Completing the square for a quadratic-plus-sextic potential on the line

(a) A particle on the line has H = −d²/dx² + V with V = x⁶/2 − 4x² (ħ²/2m = 1). E₀ is its lowest energy among odd states. Bound E₀ from below by factorizing H, and from above by a trial state.
(b) As in (a), with V = 2x⁶ − 4x².
(c) As in (a), with V = 4x⁶ − 4x².

Bounds are rounded outwards (lower ones down, upper ones up). Gaps, and the percentages by which bounds miss, come from the rounded numbers as printed.

(a) Writing ψ = xf(|x|) makes f a radial function in 3 dimensions, with ∇²f = f″ + 2f′/x and weight x². Below, x stands for |x|.

For real W(x), integrating ‖f′ + Wf‖² by parts gives H = A†A + U, with A = d/dx + W and U = V + div W − W², where div W = W′ + 2W/x (it is enough to treat f that vanish near x = 0). As A†A ≥ 0, E₀ ≥ inf U, and a number lies under U if the difference can be written with no negative term.

With W = ax³, U = (1/2 − a²)x⁶ + (5a − 4)x², and inf U is largest near a = 0.663. For W = 2x³/3,
  div W = 10x²/3 and W² = 4x⁶/9
  U = x⁶/18 − 2x²/3
  U + 8/9 = x⁶/18 − 2x²/3 + 8/9 = (x² − 2)²(x²/18 + 2/9) ≥ 0
so E₀ ≥ −8/9 > −0.89.

Upper bound. The mean energy of any trial state is at least E₀. The state f = e^(−ax²/2) has ⟨xⁿ⁺²⟩/⟨xⁿ⟩ = (n + 3)/(2a), and kinetic energy 3a/2. So ⟨H⟩ = 3a/2 + 105/(16a³) − 6/a, which has a minimum near a = 1.46, and a = 3/2 gives E₀ ≤ 9/4 + 35/18 − 4 = 7/36 < 0.20.

A more flexible state does better. Take f = (1 + 5x²/2)φ with φ = e^(−5x²/4), so that f′/φ = 5x/2 − 25x³/4. Averaging over the normalized φ², ⟨xⁿ⁺²⟩/⟨xⁿ⟩ = (n + 3)/5, so ⟨x²⟩ = 3/5, ⟨x⁴⟩ = 3/5, ⟨x⁶⟩ = 21/25, ⟨x⁸⟩ = 189/125 and ⟨x¹⁰⟩ = 2079/625. Then
  norm = ⟨25x⁴/4 + 5x² + 1⟩ = 15/4 + 3 + 1 = 31/4
  kinetic = ⟨625x⁶/16 − 125x⁴/4 + 25x²/4⟩ = 525/16 − 75/4 + 15/4 = 285/16
  potential = ⟨25x¹⁰/8 + 5x⁸/2 − 49x⁶/2 − 20x⁴ − 4x²⟩ = 2079/200 + 189/50 − 1029/50 − 12 − 12/5 = −4161/200
and E₀ ≤ (285/16 − 4161/200)/(31/4) = −1197/3100 < −0.38.

So −0.89 ≤ E₀ ≤ −0.38, a gap of 14% of the height above the bottom of the well (3.76). Numerically (uncertified) E₀ ≈ −0.593. On the same scale the lower bound misses it by 7.9%, and the upper bounds 0.20 and −0.38 by 21% and 5.7%. In the numerical state, ⟨A†A⟩ makes up 2% of E₀ + 8/9 and ⟨U + 8/9⟩ the other 98%.

(b) With W = ax, U = 2x⁶ − (a² + 4)x² + 3a, and inf U is largest near a = 1.48. For W = x,
  div W = 3 and W² = x²
  U = 2x⁶ − 5x² + 3
  U + 1/8 = 2x⁶ − 5x² + 25/8 = (x² − 1)²(2x² + 2) + 2(x² − 3/4)² ≥ 0
so E₀ ≥ −1/8 = −0.125.

With W = bx³ + ax, U = (2 − b²)x⁶ − 2abx⁴ + (−a² + 5b − 4)x² + 3a, and inf U is largest near a = 0.772 and b = 1.13. For W = 17x³/15 + 23x/30,
  div W = 17x²/3 + 23/10 and W² = 289x⁶/225 + 391x⁴/225 + 529x²/900
  U = 161x⁶/225 − 391x⁴/225 + 971x²/900 + 23/10
  U − 23/10 = 161x⁶/225 − 391x⁴/225 + 971x²/900 = (161/225)x²(x² − 17/14)² + x²/42 ≥ 0
so E₀ ≥ 23/10 = 2.3.

Upper bound. The state f = e^(−ax²/2) has ⟨xⁿ⁺²⟩/⟨xⁿ⟩ = (n + 3)/(2a), and kinetic energy 3a/2. So ⟨H⟩ = 3a/2 + 105/(4a³) − 6/a, which has a minimum near a = 2.35, and a = 5/2 gives E₀ ≤ 15/4 + 42/25 − 12/5 = 303/100 = 3.03.

A more flexible state does better. Take f = (1 + 2x²)φ with φ = e^(−7x²/4), so that f′/φ = x/2 − 7x³. Averaging over the normalized φ², ⟨xⁿ⁺²⟩/⟨xⁿ⟩ = (n + 3)/7, so ⟨x²⟩ = 3/7, ⟨x⁴⟩ = 15/49, ⟨x⁶⟩ = 15/49, ⟨x⁸⟩ = 135/343 and ⟨x¹⁰⟩ = 1485/2401. Then
  norm = ⟨4x⁴ + 4x² + 1⟩ = 60/49 + 12/7 + 1 = 193/49
  kinetic = ⟨49x⁶ − 7x⁴ + x²/4⟩ = 15 − 15/7 + 3/28 = 363/28
  potential = ⟨8x¹⁰ + 8x⁸ − 14x⁶ − 16x⁴ − 4x²⟩ = 11880/2401 + 1080/343 − 30/7 − 240/49 − 12/7 = −6726/2401
and E₀ ≤ (363/28 − 6726/2401)/(193/49) = 97605/37828 < 2.581.

So 2.300 ≤ E₀ ≤ 2.581, a gap of 6.0% of the height above the bottom of the well (4.66). Numerically (uncertified) E₀ ≈ 2.4829. On the same scale the lower bounds −0.125 and 2.300 miss it by 56% and 3.9%, and the upper bounds 3.030 and 2.581 by 12% and 2.1%. In the numerical state, and for the last W, ⟨A†A⟩ makes up 2% of E₀ − 23/10 and ⟨U − 23/10⟩ the other 98%.

(c) With W = ax, U = 4x⁶ − (a² + 4)x² + 3a, and inf U is largest near a = 1.89. For W = 2x,
  div W = 6 and W² = 4x²
  U = 4x⁶ − 8x² + 6
  U − 3/2 = 4x⁶ − 8x² + 9/2 = 4x²(x² − 1)² + 8(x² − 3/4)² ≥ 0
so E₀ ≥ 3/2 = 1.5.

With W = bx³ + ax, U = (4 − b²)x⁶ − 2abx⁴ + (−a² + 5b − 4)x² + 3a, and inf U is largest near a = 1.24 and b = 1.45. For W = 29x³/20 + 5x/4,
  div W = 29x²/4 + 15/4 and W² = 841x⁶/400 + 29x⁴/8 + 25x²/16
  U = 759x⁶/400 − 29x⁴/8 + 27x²/16 + 15/4
  U − 92/25 = 759x⁶/400 − 29x⁴/8 + 27x²/16 + 7/100 = (759/400)x²(x² − 1)² + (63/400)(x² − 2/3)² + x⁴/80 ≥ 0
so E₀ ≥ 92/25 = 3.68.

With W = kx³ + bx² + ax, U = (4 − k²)x⁶ − 2bkx⁵ − (2ak + b²)x⁴ − 2abx³ + (−a² + 5k − 4)x² + 4bx + 3a, and inf U is largest near a = 1.51, b = −0.756 and k = 2.00. For W = 2x³ − 77x²/100 + 38x/25,
  div W = 10x² − 77x/25 + 114/25 and W² = 4x⁶ − 77x⁵/25 + 66729x⁴/10000 − 1463x³/625 + 1444x²/625
  U = 77x⁵/25 − 66729x⁴/10000 + 1463x³/625 + 2306x²/625 − 77x/25 + 114/25
  U − 391/100 = (x − 1)²[(x − 1/2)²(77x/25 + 6399/2500) + 6x/625 + 101/10000] + 3x⁴/400 ≥ 0
so E₀ ≥ 391/100 = 3.91.

Upper bound. The state f = e^(−ax²/2) has ⟨xⁿ⁺²⟩/⟨xⁿ⟩ = (n + 3)/(2a), and kinetic energy 3a/2. So ⟨H⟩ = 3a/2 + 105/(2a³) − 6/a, which has a minimum near a = 2.91, and a = 3 gives E₀ ≤ 9/2 + 35/18 − 2 = 40/9 < 4.445.

A more flexible state does better. Take f = (1 + 3x²)φ with φ = e^(−9x²/4), so that f′/φ = 3x/2 − 27x³/2. Averaging over the normalized φ², ⟨xⁿ⁺²⟩/⟨xⁿ⟩ = (n + 3)/9, so ⟨x²⟩ = 1/3, ⟨x⁴⟩ = 5/27, ⟨x⁶⟩ = 35/243, ⟨x⁸⟩ = 35/243 and ⟨x¹⁰⟩ = 385/2187. Then
  norm = ⟨9x⁴ + 6x² + 1⟩ = 5/3 + 2 + 1 = 14/3
  kinetic = ⟨729x⁶/4 − 81x⁴/2 + 9x²/4⟩ = 105/4 − 15/2 + 3/4 = 39/2
  potential = ⟨36x¹⁰ + 24x⁸ − 32x⁶ − 24x⁴ − 4x²⟩ = 1540/243 + 280/81 − 1120/243 − 40/9 − 4/3 = −16/27
and E₀ ≤ (39/2 − 16/27)/(14/3) = 1021/252 < 4.052.

So 3.910 ≤ E₀ ≤ 4.052, a gap of 2.6% of the height above the bottom of the well (5.49). Numerically (uncertified) E₀ ≈ 3.9544. On the same scale the lower bounds 1.500, 3.680 and 3.910 miss it by 45%, 5.0% and 0.81%, and the upper bounds 4.445 and 4.052 by 8.9% and 1.8%. In the numerical state, and for the last W, ⟨A†A⟩ makes up 1% of E₀ − 391/100 and ⟨U − 391/100⟩ the other 99%.